A two-electron CdSe quantum dot in a magnetic field

Two electrons move in a continuous plane with ħω₀ = 2 meV of parabolic confinement and a perpendicular field of 4 T. CdSe is modelled by one band with m* = 0.13, dielectric constant 9.5 and |g*| = 0.7, taking 1 hartree = 27211.4 meV and μ_B = 0.057884 meV/T as exact. Is the ground state a singlet or a triplet?

Bounds on ε, on energies and on the fields at which levels change order are rounded outwards (lower ones down, upper ones up). Percentages come from the printed bounds.

In meV, ½ħω_c = 0.057884 × 4/0.13 = 1.7810, ħω = √(2² + 1.7810²) = 2.6781, and the effective hartree is 27211.4 × 0.13/9.5² = 39.196. So the relative motion is p² + r²/4 + λ/r with λ = √(39.196/2.6781) = 3.8257. If λ/r raises its lowest level of angular momentum m by ε, the energy is 2.6781(2 + m + ε) − 1.7810m, less 0.7 × 0.057884 × 4 = 0.1621 for the triplets of odd m. Only m ≥ 0 can win.

In the free state, Bazley gives ε ≥ min(λ/⟨r⟩, 2), and first order ε ≤ λ⟨r⟩/(2m + 1). The tangent 1/r ≥ 3/2a − r²/2a³ leaves an oscillator.
m | ⟨r⟩ | Bazley | a | tangent | first order
0 | √(π/2) | 2.000 | 2.1 | 2.7326 + 1(√0.1738 − 1), so 2.149 | 4.795
1 | (3/2)√(π/2) | 2.000 | 2.4 | 2.3911 + 2(√0.4465 − 1), so 1.727 | 2.398
2 | (15/8)√(π/2) | 1.627 | 2.7 | 2.1254 + 3(√0.6113 − 1), so 1.470 | 1.799
3 | (35/16)√(π/2) | 1.395 | 3.1 | 1.8511 + 4(√0.7432 − 1), so 1.299 | 1.499

Now let f be that state times n powers of r. Rayleigh–Ritz gives upper bounds, and the inner projection λ/r ≥ λ|g⟩⟨g|r|g⟩⁻¹⟨g|, on the functions g = (free Hamiltonian − energy)f, gives lower ones.
m | at λ = 0 | simple bounds | n = 8
0 | 5.356 | [11.111, 18.198] | [12.74490, 12.74491]
1 | 6.091 | [11.447, 12.514] | [11.55184, 11.55185]
2 | 7.150 | [11.507, 11.969] | [11.58965, 11.58966]
3 | 7.885 | [11.621, 11.900] | [11.70077, 11.70078]
The tangent at a = 3.3 puts m = 4 above 11.928 even with the Zeeman term, and rises by about 0.59 for each further m. So the ground state is the m = 1 triplet, with the m = 2 singlet 0.03780 to 0.03782 meV higher. Of the listed m, the simple bounds would leave m = 0, 1, 2 and 3 open.

The first five m have these energies at other fields, where a higher m may lie lower.
B (T) | ħω | λ | m = 0 | m = 1 | m = 2 | m = 3 | m = 4
0 | √(4 + 0²) = 2.000 | 4.427 | [10.118, 10.119] | [10.625, 10.626] | [11.793, 11.794] | [13.273, 13.274] | [14.914, 14.915]
1 | √(4 + 0.4453²) = 2.049 | 4.374 | [10.312, 10.313] | [10.351, 10.352] | [11.148, 11.149] | [12.183, 12.184] | [13.464, 13.465]
2 | √(4 + 0.89052²) = 2.1893 | 4.231 | [10.865, 10.866] | [10.467, 10.468] | [10.959, 10.960] | [11.626, 11.627] | [12.628, 12.629]
6 | √(4 + 2.6716²) = 3.3373 | 3.427 | [15.187, 15.188] | [13.278, 13.279] | [12.999, 13.000] | [12.708, 12.709] | [13.135, 13.136]
8 | √(4 + 3.562²) = 4.085 | 3.098 | [17.861, 17.862] | [15.289, 15.290] | [14.777, 14.778] | [14.170, 14.171] | [14.476, 14.477]
12 | √(4 + 5.343²) = 5.705 | 2.621 | [23.401, 23.402] | [19.613, 19.614] | [18.769, 18.770] | [17.664, 17.665] | [17.860, 17.861]

These selected pairs of levels provably change order:
m | n | between (T) | width/upper end | time
0 and 1 | 2 | not resolved | – | –
0 and 1 | 3 | 1.066 and 1.102 | 3.3% | 0.25 s
0 and 1 | 4 | 1.08573 and 1.08574 | 0.00092% | 0.21 s
1 and 3 | 8 | 4.36671 and 4.36672 | 0.00023% | 0.25 s
1 and 2 | 8 | 4.20637 and 4.20638 | 0.00024% | 0.23 s